Consistent marginals for the spin-½ XX chain

Each site n ∈ ℤ has a spin Sₙ of length ½ (ħ = 1), and

H = Σₙ [SˣₙSˣₙ₊₁ + SʸₙSʸₙ₊₁].

Bound the ground-state energy per site, e, by requiring a cluster's density matrix to look translation invariant.

Gaps and percentages come from the printed, rounded numbers.

On S₁…S₆, sharing each term equally among its copies gives

K = (1/5) (Sˣ₁Sˣ₂ + Sʸ₁Sʸ₂ + Sˣ₂Sˣ₃ + Sʸ₂Sʸ₃ + Sˣ₃Sˣ₄ + Sʸ₃Sʸ₄ + Sˣ₄Sˣ₅ + Sʸ₄Sʸ₅ + Sˣ₅Sˣ₆ + Sʸ₅Sʸ₆),

whose translates add up to H. The sectors of K begin at −0.3494 for total Sᶻ = 0 (20 states), −0.305 for ±1 (15), −0.180 for ±2 (6) and 0 for ±3 (1). The lowest is a root of 1000λ³ + 100λ² − 90λ − 1. So e ≥ −0.3494 (bounds are verified and rounded outwards). Averaged over translations, the true state has the same reduced density matrix (marginal) on S₁…S₅ and S₂…S₆, and minimizing ⟨K⟩ under that condition raises the bound to −1/3. To see what matters, each row below requires one more operator to have the same mean on all its copies in the cluster. Each was picked for its gain and simplicity, from up to 13 tried at that step.

operator | copies' means in the previous optimal density matrix | e ≥ | part of the full gain so far
SˣₙSˣₙ₊₁ + SʸₙSʸₙ₊₁ | −0.44, −0.24, −0.39, −0.24, −0.44 | −1/3 | 100%

The multipliers of these conditions add terms that cancel between translates. Rounded, they give the certificate

K′ = (1/12) (Sˣ₁Sˣ₂ + Sʸ₁Sʸ₂) + 0.25 (Sˣ₂Sˣ₃ + Sʸ₂Sʸ₃) + (1/3) (Sˣ₃Sˣ₄ + Sʸ₃Sʸ₄) + 0.25 (Sˣ₄Sˣ₅ + Sʸ₄Sʸ₅) + (1/12) (Sˣ₅Sˣ₆ + Sʸ₅Sʸ₆).

The sectors of K′ begin at −1/3 for total Sᶻ = 0, −0.319 for ±1, −0.235 for ±2 and 0 for ±3. So e ≥ −1/3.

On S₁…S₇, equal shares give −0.33562, and equal marginals on S₁…S₆ and S₂…S₇ give −0.32665.

operator | copies' means in the previous optimal density matrix | e ≥ | part of the full gain so far
SˣₙSˣₙ₊₁ + SʸₙSʸₙ₊₁ | −0.41, −0.27, −0.33, −0.33, −0.27, −0.41 | −0.32665 | 100%

Rounded, the multipliers of these conditions give

K″ = 0.08 (Sˣ₁Sˣ₂ + Sʸ₁Sʸ₂) + 0.18 (Sˣ₂Sˣ₃ + Sʸ₂Sʸ₃) + 0.24 (Sˣ₃Sˣ₄ + Sʸ₃Sʸ₄) + 0.24 (Sˣ₄Sˣ₅ + Sʸ₄Sʸ₅) + 0.18 (Sˣ₅Sˣ₆ + Sʸ₅Sʸ₆) + 0.08 (Sˣ₆Sˣ₇ + Sʸ₆Sʸ₇).

The sectors of K″ begin at −0.326691 for total Sᶻ = ±½, −0.292 for ±3/2, −0.193 for ±5/2 and 0 for ±7/2. So e ≥ −0.32670. The last row's −0.32665 uses the multipliers before rounding, in a separate certificate.

Matrix-product states of bond dimension χ give e ≤ −0.312 (χ = 2), −0.3174 (χ = 4), −0.3181 (χ = 8), −0.3182 (χ = 16) and −0.3183 (χ = 32). The best product state found has −0.2500, so the correlation energy is about 0.0683. The table's three lower bounds impose no condition, equal means for the terms of H, and equal marginals. The gap from the third to −0.3183 is given relative to the correlation energy.

cluster | states | no condition | terms of H | marginals | gap | time
S₁S₂ | 4 | −0.5 | −0.5 | −0.5 | 266% | 0.01 s
S₁S₂S₃ | 8 | −0.354 | −0.354 | −0.354 | 52% | 0.02 s
S₁…S₄ | 16 | −0.373 | −0.354 | −0.354 | 52% | 0.03 s
S₁…S₅ | 32 | −0.342 | −1/3 | −1/3 | 22% | 0.04 s
S₁…S₆ | 64 | −0.3494 | −1/3 | −1/3 | 22% | 0.05 s
S₁…S₇ | 128 | −0.33562 | −0.32665 | −0.32665 | 12% | 0.1 s
S₁…S₈ | 256 | −0.340 | −0.32665 | −0.32665 | 12% | 2 s

Hence −0.32665 ≤ e ≤ −0.3183. The lower bound comes from the marginals on S₁…S₇, by a separate certificate that is not printed. On S₁…S₈, operators outside H add nothing to the digits of −0.32665.

uncertified mean | optimum on 6 spins | on 8 | trial state
SˣₙSˣₙ₊₁ + SʸₙSʸₙ₊₁ | −0.333 | −0.327 | −0.318

The optimum has entropy under 0.01 bits on S₁…S₆ but 1.00 on S₁…S₅, a drop that no translation-invariant state can have. On S₁…S₈ the drop is 1.0 bits.